Replacing an exponential by a rational function for an exponential well in four dimensions

(a) A particle in four dimensions has H = −∇² + V with V = −1/r − 20e^(−r) (ħ²/2m = 1). E₀ is its lowest energy. Enclose E₀ using only rational arithmetic for the lower bound.
(b) E₀ is its lowest energy with angular momentum ℓ = 1. The rest is as in (a).

Bounds are rounded outwards (lower ones down, upper ones up). Gaps and percentages come from the rounded numbers as printed.

(a) The ground state has no node, so work among radial states. Here ∇²ψ = ψ″ + 3ψ′/r, with weight r³.

For real W(r), integrating ‖ψ′ + Wψ‖² by parts gives H = A†A + U, with A = d/dr + W and U = V + div W − W², where div W = W′ + 3W/r (it is enough to treat ψ that vanish near r = 0). As A†A ≥ 0, E₀ ≥ inf U, and a number lies under U if the difference can be written with no negative term. Cutting the series of e^r makes the well deeper, so V may be replaced by a rational function under it.

With V ≥ −1/r − 20/(1 + r) and W = (5r + 2)/(2(r + 1)),
  div W − W² = −(25r³ − 10r² − 44r − 12)/(4r(r + 1)²)
  r(r + 1)²(U + 17/2) = 9r³/4 − 3r²/2 − 5r/2 + 2 = (9/4)r(r − 1)² + 3(r − 19/24)² + 23/192 ≥ 0
so E₀ ≥ −17/2 = −8.5.

With V ≥ −1/r − 20/(1 + r + r²/2) and W = 2(12r + 1)/(3(r² + 2r + 2)),
  div W − W² = −2(216r³ − 171r² − 298r − 18)/(9r(r² + 2r + 2)²)
  (r² + 2r + 2)²(U + 41/6) = 41r⁴/6 + 79r³/3 − 112r²/3 + 14r/3 + 50/9 = (r − 2/3)²(41r²/6 + 319r/9 + 53/9) + (r − 131/81)² + 2117/6561 ≥ 0
so E₀ ≥ −41/6 > −6.84.

Upper bound. With the true V, ψ = e^(−ar) has ⟨H⟩ = a² − 2a/3 − 20(2a/(2a + 1))⁴, least near a = 1.98. For a = 2, E₀ ≤ 4 − 4/3 − 20(4/5)⁴ = −2072/375 < −5.52.

So −6.84 ≤ E₀ ≤ −5.52, a gap of 33% of the kinetic energy (4.02). Numerically (uncertified) E₀ ≈ −5.681. On the same scale the lower bounds −8.50 and −6.84 miss it by 70% and 29%, and the upper by 4.0%.

(b) Writing ψ = rYf(r), with Y a spherical harmonic, makes f a radial function in 6 dimensions, with ∇²f = f″ + 5f′/r and weight r⁵.

For real W(r), integrating ‖f′ + Wf‖² by parts gives H = A†A + U, with A = d/dr + W and U = V + div W − W², where div W = W′ + 5W/r (it is enough to treat f that vanish near r = 0).

With V ≥ −1/r − 20/(1 + r) and W = 2,
  div W − W² = −2(2r − 5)/r
  r(r + 1)(U + 31/5) = 11r²/5 − 44r/5 + 9 = (11/5)(r − 2)² + 1/5 ≥ 0
so E₀ ≥ −31/5 = −6.2.

With V ≥ −1/r − 20/(1 + r + r²/2) and W = 5/3,
  div W − W² = −25(r − 3)/(9r)
  r(r² + 2r + 2)(U + 11/3) = 8r³/9 + 82r²/9 − 212r/9 + 44/3 = (r − 1)²(8r/9 + 80/9) + 2(r − 5/3)² + 2/9 ≥ 0
so E₀ ≥ −11/3 > −3.67.

With V ≥ −1/r − 20/(1 + r + r²/2 + r³/6) and W = 5/3,
  div W − W² = −25(r − 3)/(9r)
  r(r³ + 3r² + 6r + 6)(U + 3) = 2r⁴/9 + 8r³ + 70r²/3 − 224r/3 + 44 = r(r − 1)²(2r/9 + 76/9) + 40(r − 187/180)² + 671/810 ≥ 0
so E₀ ≥ −3.

Upper bound. With the true V, f = e^(−ar) has ⟨H⟩ = a² − 2a/5 − 20(2a/(2a + 1))⁶, least near a = 1.84. For a = 7/4, E₀ ≤ 49/16 − 7/10 − 20(7/9)⁶ < −2.06.

So −3.00 ≤ E₀ ≤ −2.06, a gap of 27% of the kinetic energy (3.49). Numerically (uncertified) E₀ ≈ −2.117. On the same scale the lower bounds −6.20, −3.67 and −3.00 miss it by 117%, 44% and 25%, and the upper by 1.6%.